Inner projections for two particles on a sphere around a magnetic monopole, with Lorentzian repulsion

Two charged particles on a sphere that is pierced evenly by two flux quanta have H = ½(π₁² + π₂²) + V, with V = 20/(1 + r²) along the chord r, for unit radius. The π are kinetic momenta, every Landau level is kept, and there is no Zeeman term. E is the lowest level with total angular momentum 0, whose states are spatially symmetric.

Bounds are rounded outwards (lower ones down, upper ones up). Gaps come from the printed numbers.

Write the state as f(r) times the free state in the lowest Landau level. On f, H = 1 + K + V, and means ⟨…⟩ have the weight r⁵ on [0, 2]. Here Krᵏ = ¼k(k + 6) rᵏ − k(k + 4) rᵏ⁻², so Kr² = −12 + 4r² and Kr³ = −21r + (27/4)r³. Its levels are 0, 4, 10, 18, … ⟨Krᵏ⟩ = 0 and ⟨r⟩ = 12/7 give ⟨r²⟩ = 3, ⟨r³⟩ = 16/3, ⟨r⁴⟩ = 48/5, ⟨r⁵⟩ = 192/11, ⟨r⁶⟩ = 32, ⟨r⁷⟩ = 768/13 and ⟨r⁸⟩ = 768/7.

Schwarz's inequality gives V ≥ |g⟩⟨g|/⟨g²/V⟩ for any g. Choosing g = (K − ε)f makes this weaker repulsion solvable: it lifts as many of K's levels above ε as the quadratic form G = ⟨fg⟩ + ⟨g²/V⟩ has negative directions. Try f = 1, with Kf = 0 and 1/V = (1 + r²)/20:
⟨(1 + r²)f²⟩ = ⟨1 + r²⟩ = 1 + 3 = 4.
So G = (1/5)ε² − ε, negative from 0 to 5.000. K's next level is 4, so this proves only E − 1 ≥ 4.

At ε = 4.957, two levels must be lifted:
f = 1 − 0.25r² − 0.034r³
g = −1.957 + 0.714r + 0.23925r² − 0.060962r³
⟨fg⟩ ≈ −0.08665
⟨g²/V⟩ ≈ 0.02627;
f = 1 + 1.2r² + 0.18r³
g = −19.357 − 3.78r − 1.1484r² + 0.32274r³
⟨fg⟩ ≈ ⟨−19.357 − 3.78r − 24.3768r² − 7.69752r³ − 2.05848r⁴ + 0.180576r⁵ + 0.0580932r⁶⟩ ≈ −154.771
⟨g²/V⟩ ≈ ⟨18.7347 + 7.31695r + 21.6721r² + 7.12631r³ + 2.88132r⁴ − 0.227696r⁵ − 0.0508465r⁶ − 0.0370635r⁷ + 0.00520806r⁸⟩ ≈ 154.742.
G ≈ [[−0.06038, 0.000953], [0.000953, −0.029]] is negative definite, so E − 1 ≥ 4.957. Bazley's projection on 1, 2, 4 and 8 of K's eigenfunctions gives 4.000, 4.95763, 4.95789559 and 4.957896021.

Building f from the first n of 1, r², r³, …, with Rayleigh–Ritz in the same, encloses E − 1. Gaps are relative to V's shift of this level, about 4.96.
n | lower | upper | gap | time
2 | 4.95763 | 4.95828 | 0.013% | 10 ms
3 | 4.95789590 | 4.95789607 | 3.4×10⁻⁶% | 40 ms
4 | 4.957895959 | 4.957896045 | 1.7×10⁻⁶% | 10 ms
So, with Bazley's lower bound, 5.957896021 ≤ E ≤ 5.957896045.